Is there a gap in a chain of 4 species with biased exchange?

Each site of an infinite chain has the states |0⟩, |1⟩, |2⟩, |3⟩, and H = Σhᵢ, where hᵢ acts on 2 consecutive sites as P₁ + P₂ + 3P₃ + 2P₄ + P₅ + P₆, with orthogonal projectors on
P₁: |01⟩ − 4|10⟩
P₂: |02⟩ − 2|20⟩
P₃: 3|03⟩ − |30⟩
P₄: |12⟩ − 2|21⟩
P₅: 3|13⟩ − |31⟩
P₆: |23⟩ − 3|32⟩
Bound Δ, the infimum of the positive spectrum over all finite defects and domain walls between zero-energy states.

All bounds are rounded outwards (lower ones down, upper ones up).

The moves conserve the counts N(1), N(2) and N(3). Up to period 3, the repeating patterns on which no term acts are 0, 1, 2 and 3.

Upper bounds. H maps a finite defect in such patterns only to other shapes and positions of it, and any positive level among these is at least Δ (z is the Bloch phase per step, tried at ±1). A search of hundreds of defects for low levels gave these examples:
- …000 3 000… only hops, in steps of 1. On it 10H = 30 − 9z − 9z⁻¹. At z = 1 this is 6/5.
- …000 1 000… only hops, in steps of 1. On it 17H = 17 − 4z − 4z⁻¹. At z = 1 this is 9/17.
- …000 2 000… only hops, in steps of 1. On it 5H = 5 − 2z − 2z⁻¹. At z = 1 this is 1/5.
- …222 33 111… reaches more than 1000 shapes. Keeping 3, 10, 40, 200, 1000 of them, always adding the narrowest neighbour (widths up to 3, 4, 5, 7, 8), and minimizing ⟨H²⟩/⟨H⟩, which ignores zero modes, gives Δ ≤ 0.744, 0.250, 0.0581, 0.0188, 0.0152.

On 3 sites, h₁+h₂ splits the strings on which it acts into connected classes. Those with the lowest nonzero levels are:
002 020 200 (and 1 more with this spectrum): [[1,−2,0], [−2,5,−2], [0,−2,4]]/5, eigenvalues 0, 3/5, 7/5
012 021 102 120 201 210: [[39,−68,−20,0,0,0], [−68,153,0,0,−34,0], [−20,0,97,−34,0,0], [0,0,−34,102,0,−68], [0,−34,0,0,73,−20], [0,0,0,−68,−20,216]]/85, eigenvalues 0, 0.604, 0.766, 1.41, 2.27, …
013 031 103 130 301 310: [[163,−51,−40,0,0,0], [−51,476,0,0,−153,0], [−40,0,619,−153,0,0], [0,0,−153,204,0,−51], [0,−153,0,0,61,−40], [0,0,0,−51,−40,177]]/170, eigenvalues 0, 0.700, 0.907, 1.30, 3.13, …
023 032 203 230 302 320: [[3,−3,−4,0,0,0], [−3,36,0,0,−9,0], [−4,0,35,−9,0,0], [0,0,−9,4,0,−3], [0,−9,0,0,5,−4], [0,0,0,−3,−4,17]]/10, eigenvalues 0, 0.209, 0.294, 1.84, 3.77, …
113 131 311 (and 3 more with this spectrum): [[9,−3,0], [−3,10,−3], [0,−3,1]]/10, eigenvalues 0, 7/10, 13/10
123 132 213 231 312 321: [[5,−3,−8,0,0,0], [−3,18,0,0,−3,0], [−8,0,25,−3,0,0], [0,0,−3,2,0,−3], [0,−3,0,0,5,−8], [0,0,0,−3,−8,25]]/10, characteristic polynomial x(100x² − 300x + 61)(100x³ − 500x² + 661x − 140), eigenvalues 0, (15 − 2√41)/10, 0.260, 1.88, (15 + 2√41)/10, …

Lower bounds. Let εₘ be the least nonzero level of m consecutive terms with open ends. Terms more than 1 apart commute, so their products are ≥ 0, and ‖h‖ ≤ 3. Squaring the block and adding its translates, as Knabe did, then gives Δ ≥ (mεₘ − 3)/(m − 1), which no length below makes positive. A semidefinite program also looks for a γ for which H² − γH splits into positive m-term pieces and positive distant products, so Δ ≥ γ.
m | largest matrix | εₘ ≥ | in the class of | unknowns in the program | γ | seconds
2 | 6 | 0.2094 | 023 | 6 | fails (≈ −0.83) | 0.03
3 | 24 | 0.0818 | 0023 | 96 | fails (≈ −0.17) | 0.08
4 | 60 | 0.0343 | 00233 | 1230 | fails (≈ −0.080) | 1
5 | 180 | 0.0125 | 000233 | – | not run | 0.2

So Δ ≤ 0.0152, and none of these lower bounds is positive.